The saturation field of a Heisenberg magnet on a graph of six sites and eleven bonds

Site i has spin sᵢ and spin vector Sᵢ (ħ = 1). When −BΣᵢ Sᵢᶻ is added, the fully polarized state is a ground state exactly when B ≥ B*. Enclose B* for
  (a) H = S₁·S₂ + S₁·S₃ + S₁·S₄ + 2S₁·S₅ + 2S₂·S₅ + S₂·S₆ + 2S₃·S₅ + S₃·S₆ + 2S₄·S₅ + S₄·S₆ + 2S₅·S₆, with spin 1/2 on sites 1 and 6; 1 on sites 2, 3, 4 and 5
  (b) H = 2S₁·S₂ + 2S₁·S₃ + 2S₁·S₄ + 2S₁·S₅ + S₂·S₅ + 2S₂·S₆ + S₃·S₅ + 2S₃·S₆ + S₄·S₅ + 2S₄·S₆ + 2S₅·S₆, with all spins 1/2
  (c) H = 3S₁·S₂ + 3S₁·S₃ + 3S₁·S₄ + 3S₁·S₅ + 2S₂·S₅ + 3S₂·S₆ + 2S₃·S₅ + 3S₃·S₆ + 2S₄·S₅ + 3S₄·S₆ + 3S₅·S₆, with all spins 1/2

(a) Put nᵢ = sᵢ − Sᵢᶻ ≥ 0 and let J be the couplings. Counted from the polarized state, the energy is Σ Jnᵢnⱼ + Σ (B − Σⱼ Jsⱼ)nᵢ plus the transverse exchange. With |A|² = A†A, that exchange is the cross part of W/2, where
  W = (1/7)|S₁⁺ + 7S₂⁺ + 2S₅⁺ + S₆⁺|² + (1/7)|S₁⁺ + 7S₃⁺ + 2S₅⁺ + S₆⁺|² + (2/21)|5S₁⁺ + 7S₄⁺ + 3S₅⁺ + 5S₆⁺|² + (7/3)|−S₁⁺ + S₄⁺ − S₆⁺|² + 5|S₁⁺ − S₆⁺|².
The rest of W is Σ κᵢSᵢ⁻Sᵢ⁺, and Sᵢ⁻Sᵢ⁺ = nᵢ(2sᵢ + 1 − nᵢ) ≤ 2sᵢnᵢ. Both W and Σ Jnᵢnⱼ are nonnegative and can be dropped. So no number of flips lowers the energy once B ≥ Σⱼ Jsⱼ + κᵢsᵢ at every site:
site | Σⱼ Jsⱼ | κᵢ | field
1 | 5 | 1/7 + 1/7 + 50/21 + 7/3 + 5 = 10 | 10
2 | 3 | 7 | 10
3 | 3 | 7 | 10
4 | 3 | 14/3 + 7/3 = 7 | 10
5 | 8 | 4/7 + 4/7 + 6/7 = 2 | 10
6 | 5 | 1/7 + 1/7 + 50/21 + 7/3 + 5 = 10 | 10
So B* ≤ 10.

One magnon, made by Σ uᵢSᵢ⁻, lowers the energy if B < Σ Jsᵢsⱼ(uᵢ − uⱼ)²/Σ sᵢuᵢ². With u = (−1, −1, −1, −1, 4, −1),
  B* ≥ [8·5²]/[4·1² + 4²] = 10. The bounds meet, so B* = 10.

(b) Now
  W = (1/7)|2S₁⁺ + 7S₂⁺ + S₅⁺ + 2S₆⁺|² + (1/7)|2S₁⁺ + 7S₃⁺ + S₅⁺ + 2S₆⁺|² + (1/7)|2S₁⁺ + 7S₄⁺ + S₅⁺ + 2S₆⁺|² + (1/7)|4S₁⁺ + 2S₅⁺ − 3S₆⁺|² + |2S₅⁺ + S₆⁺|².
It is enough that B reach these fields:
site | Σⱼ Jsⱼ | κᵢ | field
1 | 4 | 4/7 + 4/7 + 4/7 + 16/7 = 4 | 6
2 | 5/2 | 7 | 6
3 | 5/2 | 7 | 6
4 | 5/2 | 7 | 6
5 | 7/2 | 1/7 + 1/7 + 1/7 + 4/7 + 4 = 5 | 6
6 | 4 | 4/7 + 4/7 + 4/7 + 9/7 + 1 = 4 | 6
So B* ≤ 6.

With u = (2, −1, −1, −1, −1, 2),
  B* ≥ [4·3²]/[2² + 2·1²] = 6. The bounds meet, so B* = 6.

(c) Now
  W = (1/10)|3S₁⁺ + 10S₂⁺ + 2S₅⁺ + 3S₆⁺|² + (1/10)|3S₁⁺ + 10S₃⁺ + 2S₅⁺ + 3S₆⁺|² + (3/35)|7S₁⁺ + 5S₄⁺ + 3S₅⁺ − 3S₆⁺|² + (3/14)|5S₄⁺ + 3S₅⁺ + 4S₆⁺|² + (5/2)|S₄⁺ − S₅⁺|².
It is enough that B reach these fields:
site | Σⱼ Jsⱼ | κᵢ | field
1 | 6 | 9/10 + 9/10 + 21/5 = 6 | 9
2 | 4 | 10 | 9
3 | 4 | 10 | 9
4 | 4 | 15/7 + 75/14 + 5/2 = 10 | 9
5 | 6 | 2/5 + 2/5 + 27/35 + 27/14 + 5/2 = 6 | 9
6 | 6 | 9/10 + 9/10 + 27/35 + 24/7 = 6 | 9
So B* ≤ 9.

With u = (2, −1, −1, −1, −1, 2),
  B* ≥ [6·3²]/[2² + 2·1²] = 9. The bounds meet, so B* = 9.